Lower bounds from smaller clusters, for charges (+3, −2, +3, −2) of masses (10, 2, 1, 1) in a plane

Four point charges move in a continuous plane, with H = Σ pᵢ²/2mᵢ + Σᵢ<ⱼ qᵢqⱼ/rᵢⱼ and ħ = 1. Particles 1 to 4 have charges +3, −2, +3, −2 and masses 10, 2, 1, 1. E is the bottom of the spectrum, at zero total momentum. Labels such as 12 name groups of particles. Bound E by splitting H.

Bounds are rounded outwards (lower ones down, upper ones up). Gaps, and percentages of them, come from the printed numbers.

If H is split into pieces, E is at least the sum of their ground energies. An attraction −g/r with kinetic energy νk²/2, where the momentum k is conjugate to the separation, has the ground energy −2g²/ν. An isolated pair has ν = 1/mᵢ + 1/mⱼ:
attracting pairs | g | ν | energy alone
12 | 6 | 0.6 | −120
14 | 6 | 1.1 | −65.45
23 | 6 | 1.5 | −48
34 | 6 | 2 | −36

Drop the repulsions (13, 24) and divide each particle's kinetic energy equally among its attractions. Rounded down, the pairs get ν₁₂ = 0.3; ν₁₄ = 0.55; ν₂₃ = 0.75; ν₃₄ = 1, so E ≥ −2[36/0.3 + 36/0.55 + 36/0.75 + 36/1] ≥ −538.91. Better, particle 1 gives all to 12; 2 gives all to 12; 3 gives 0.67 to 23 and 0.33 to 34; 4 gives 0.67 to 14 and 0.33 to 34. Then ν₁₂ = 0.6; ν₁₄ = ν₂₃ = 0.67; ν₃₄ = 0.66, and E ≥ −2[36/0.6 + 2 × 36/0.67 + 36/0.66] ≥ −444.02.

At zero total momentum p₁ can be eliminated, and any combination Σcₙpₙ with cⱼ − cᵢ = 1 (and c₁ = 0) is conjugate to the separation of i and j. A semidefinite program picks
k₁₂ = p₂ + 0.38p₃ + 0.17p₄, ν₁₂ = 0.55
k₁₄ = 0.07p₂ + 0.26p₃ + p₄, ν₁₄ = 0.846
k₂₃ = −0.2p₂ + 0.8p₃ + 0.15p₄, ν₂₃ = 0.966
k₃₄ = −0.05p₂ − 0.56p₃ + 0.44p₄, ν₃₄ = 1.096
To three decimals, Σνk² is 0.596p₂² + 1.099p₃² + 1.096p₄² + 0.201p₂·p₃ + 0.199p₂·p₄ + 0.203p₃·p₄, and twice the kinetic energy is 0.6p₂² + 1.1p₃² + 1.1p₄² + 0.2p₂·p₃ + 0.2p₂·p₄ + 0.2p₃·p₄. Unrounded, the latter minus the former is positive semidefinite. So E ≥ −2[36/0.55 + 36/0.846 + 36/0.966 + 36/1.096] ≥ −356.25.

A triple can also keep part of a repulsion. Each takes a positive part of the kinetic form, which fixes its three ν (rounded here, with their shares of the isolated values; the rest of each is spent in triples that lack that pair). Its energy is at least inf (hφ)/φ for its Hamiltonian h and any φ > 0 (Barta). Here log φ is a polynomial of 255 terms in compactified distances, and Bernstein expansions verify the infimum. With optimized shares:
124: potential −2.64/r₁₂ − 3.78/r₁₄ + 4/r₂₄, with ν₁₂ = 0.2537 (42%), ν₁₄ = 0.5130 (47%), ν₂₄ = 0.3608 (24%). Its pair 14 alone would have −55.71, and the triple is above −56.661.
123: potential −3.36/r₁₂ − 6/r₂₃ + 5.94/r₁₃, with ν₁₂ = 0.3435 (57%), ν₂₃ = 1.0453 (70%), ν₁₃ = 0.4050 (37%). Its pair 23 alone would have −68.88, and the triple is above −69.948.
134: potential −2.22/r₁₄ − 6/r₃₄ + 3.06/r₁₃, with ν₁₄ = 0.5341 (49%), ν₃₄ = 1.7450 (87%), ν₁₃ = 0.4260 (39%). Its pair 34 alone would have −41.26, and the triple is above −42.167.
No attraction goes to 234. So E ≥ −56.661 − 69.948 − 42.167 ≥ −168.78.

From above, the separately calculated fragments 12 + 34 give E ≤ −156.00, which 200 correlated Gaussians don't improve. Relative to that energy:
pieces | E ≥ | gap | seconds
pairs, equal shares | −538.91 | 245% | –
pairs, tuned shares | −444.02 | 185% | –
pairs, mixed momenta | −356.25 | 128% | 0.03
triples | −168.78 | 8.2% | 210
Thus −168.78 ≤ E ≤ −156.00, from the row for triples. Triples close 94% of the gap that pairs leave.

The rest is uncertified. The triples' own trial energies add up to −165.85, so up to about 23% of their gap comes from bounding them, and the rest from the splitting. With the repulsions dropped, the best triples would give about −341. The last column is the loss, relative to |E|, of the best splitting without that triple and its copies.
triple | loss without it
124 | 19%
123 | 32%
134 | 17%